Bazley's bounds for two particles in a two-dimensional trap, with Rydberg-dressed repulsion

Two particles in ℝ² have H = ½(p₁² + p₂² + r₁² + r₂²) + V in oscillator units, with V = 300/(1 + r⁶) at distance r. E is the lowest level with relative angular momentum 2 (as for bosons) and an unexcited centre of mass.

Bounds are rounded outwards (lower ones down, upper ones up). Gaps come from the printed numbers.

Write the state as f(r) times the free r² exp(−r²/4). On f, H = 4 + K + V, and means ⟨…⟩ have the weight r⁵ exp(−r²/2). Here Krᵏ = k rᵏ − k(k + 4) rᵏ⁻², so Kr² = −12 + 2r². ⟨Krᵏ⟩ = 0 gives ⟨r²⟩ = 6, ⟨r⁴⟩ = 48, ⟨r⁶⟩ = 480, ⟨r⁸⟩ = 5760 and ⟨r¹⁰⟩ = 80640.

K has eigenfunctions f₀ = 1 and f₁ = 1 − (1/6)r², at 0 and 2, and ⟨f₁²⟩ = ⟨1 − (1/3)r² + (1/36)r⁴⟩ = 1 − 2 + 4/3 = 1/3. If P projects on the first n, Schwarz's inequality gives Bazley's V ≥ P(PV⁻¹P)⁻¹P. K plus this smaller operator is an n × n matrix with all other levels untouched, so its levels are lower bounds. V⁻¹ = (1 + r⁶)/300 needs
⟨f₀|1 + r⁶|f₀⟩ = ⟨1 + r⁶⟩ = 1 + 480 = 481
⟨f₀|1 + r⁶|f₁⟩ = ⟨1 − (1/6)r² + r⁶ − (1/6)r⁸⟩ = 1 − 1 + 480 − 960 = −480
⟨f₁|1 + r⁶|f₁⟩ = ⟨1 − (1/3)r² + (1/36)r⁴ + r⁶ − (1/3)r⁸ + (1/36)r¹⁰⟩ = 2401/3.
Normalized, V⁻¹ ≈ [[1.603, −2.771], [−2.771, 8.003]], which is inverted before rounding.
n = 1 gives the level 300/481 ≈ 0.624 < 2, so E − 4 ≥ 0.623.
For n = 2, inverting and adding K gives [[1.5534, 0.5379], [0.5379, 2.3112]], with lowest eigenvalue 1.9323 − √(0.3789² + 0.5379²) ≈ 1.274 < 4, so E − 4 ≥ 1.274.

Rayleigh–Ritz in the same functions gives upper bounds. Here are the bounds on E − 4, with gaps relative to V's shift of this level, about 1.41.
n | lower | upper | gap
1 | 0.623 | 11.492 | 771%
2 | 1.274 | 1.514 | 17%
4 | 1.382 | 1.446 | 4.5%
8 | 1.402 | 1.414 | 0.85%
16 | 1.41195 | 1.41253 | 0.041%
32 | 1.412358 | 1.412374 | 0.0011%
Inner projections and Rayleigh–Ritz on 24 powers of r, odd ones included (0.26 s), give 1.41236759 ≤ E − 4 ≤ 1.41236859. Altogether 5.41236759 ≤ E ≤ 5.41236859.